Closed-walk bounds for the Γ-matrix Kitaev model on a five-coordinated tetragonal net, K = (3, 2, 1)

Spins 3/2, each with five anticommuting Hermitian matrices Γ that square to 1, sit on an infinite five-coordinated tetragonal net. Its 3D cell has four sites (A1 to A4), and A3(1,0,−1) is A3 shifted by (1,0,−1) cells. Each cell's ten bonds form three symmetry classes:
class 1, K₁ = 3: A1–A2, A3–A4 (making dimers)
class 2, K₂ = 2: A1–A3(1,0,−1), A1–A4(0,1,0), A2–A3(0,−1,0), A2–A4(−1,0,−1) (making chains)
class 3, K₃ = 1: A1–A3(0,0,−1), A1–A4, A2–A3, A2–A4(0,0,−1) (making chains)
A site uses a different Γ for each of its bonds in H = Σ K ΓᵢΓⱼ. Bound the ground-state energy per site, e, without assuming a flux sector.

Bounds are rounded outwards (lower ones down, upper ones up), and any percentage after “over” down. Gaps come from the printed bounds.

Kitaev's mapping turns H into free Majorana fermions with conserved bond signs uᵢⱼ = −uⱼᵢ = ±1. For the best signs, e = −⟨|ε|⟩/2, averaged over the eigenvalues ε of Mᵢⱼ = iKuᵢⱼ. Row sums show |ε| ≤ 9. The moments μₙ = ⟨εⁿ⟩ count closed walks, and odd loops cancel against their reverses. Let w₁, w₂, w₃, w₄, w₅, w₆ be the mean product of iu around these loops, from −1 (π flux) to 1:
w₁: A1–A2–A3–A4, two squares a cell
w₂: A1–A2–A3–A2(0,1,0)–A1(0,1,0)–A4(0,1,0), four hexagons a cell
w₃: A1–A4–A3–A2(0,1,0)–A1(0,1,0)–A4(0,1,0), four hexagons a cell
w₄: A1–A4–A2(1,0,1)–A3(1,0,1)–A2(1,1,1)–A4(0,1,0), four hexagons a cell
w₅: A1–A4–A3–A2–A4(0,0,−1)–A3(0,0,−1), two hexagons a cell
w₆: A1–A4–A2(0,0,1)–A3(0,0,1)–A2(0,1,1)–A4(0,1,0), four hexagons a cell
With ΣK² = 19 at A1,
  μ₂ = 19
  μ₄ = 607 + 36w₁
  μ₆ = 22903 + 3024w₁ + 432w₂ + 432w₃ + 192w₄ + 54w₅ + 48w₆
  μ₈ = 941059 + 198720w₁ + 49536w₂ + 49536w₃ + 24576w₄ + 7272w₅ + 6528w₆ + 27336v
where −1 ≤ v ≤ 1 averages the 120 further loops a cell that 8 steps can trace.

Cauchy–Schwarz gives e ≥ −√μ₂/2 ≥ −2.1795. An even polynomial that touches t = |ε| from above at 3 and 6 uses more:
  32076 + 6075t² − 108t⁴ + t⁶ − 26244t = (t − 3)²(t − 6)²(99 + 18t + t²) ≥ 0.
Averaging gives 26244⟨|ε|⟩ ≤ 104848 − 864w₁ + 432w₂ + 432w₃ + 192w₄ + 54w₅ + 48w₆, which is at most 106870, at w₁ = −1, w₂ = 1, w₃ = 1, w₄ = 1, w₅ = 1 and w₆ = 1. So e ≥ −53435/26244 > −2.0361.

For a trial sector, take u = 1 along each bond as listed, but −1 on A1–A4(0,1,0), A1–A3(0,0,−1), A2(0,0,1)–A3(0,−1,1) and A2(0,0,1)–A4, repeated by (1,0,0), (0,1,0) and (0,0,2). Then w₁ = −1, w₂ = −1, w₃ = 1, w₄ = 1, w₅ = 1 and w₆ = 1, and this sector has μ₄ = 571 and μ₆ = 20173. Hölder's inequality gives e ≤ −√(μ₂³/μ₄)/2 ≤ −1.7329, and polynomials under |ε| of degree 8 and 32 give −1.8856 and −1.9730. An uncertified band sum is −1.9777.

Any even polynomial above |ε| on [0, 9] bounds e from below once every loop is given its worst flux. A linear program picks one of each degree, and Sturm's theorem checks it. The last two columns describe the uncertified optimum, and like the gap they use the loop relations.
degree | loop types | e ≥ | with loop relations | relative gap to −1.9730 | touches at t | w₁, w₂, w₃, w₄
2 | 0 | −2.1795 | −2.1795 | 10% | 4.4 | –
4 | 1 | −2.1065 | −2.1065 | 6.8% | 4.0, 9.0 | −1
6 | 6 | −2.0346 | −2.0179 | 2.3% | 2.7, 6.1 | −1, −1, 1, 1
8 | 27 | −2.0284 | −2.0091 | 1.8% | 2.5, 5.9, 9.0 | −1, 1, −1, 1
10 | 213 | −2.0265 | −1.9950 | 1.1% | 2.1, 5.1, 6.7 | −1, −1, 1, 1
Loops of types 1 and 2 merge into one of type 3, whose sign is their product. That relation requires −w₁ + w₂ + w₃ ≤ 1. Without the relations, the optimum at degree 6 has w₁ = −1, w₂ = 1 and w₃ = 1, which makes the left side 3.

The best lower bound is the table's entry for degree 10 with loop relations, from a separate polynomial that isn't printed. So −1.9950 ≤ e ≤ −1.9730. At degree 10 with the loop relations, w₁ ≥ 0.31 would force e ≥ −1.9728, so over 34% of those squares have π flux. The 0.022 between the bounds is too wide for this energy argument to fix the sign of w₁, w₂ or w₃. Only w₁, w₂ and w₃ were tested in this way.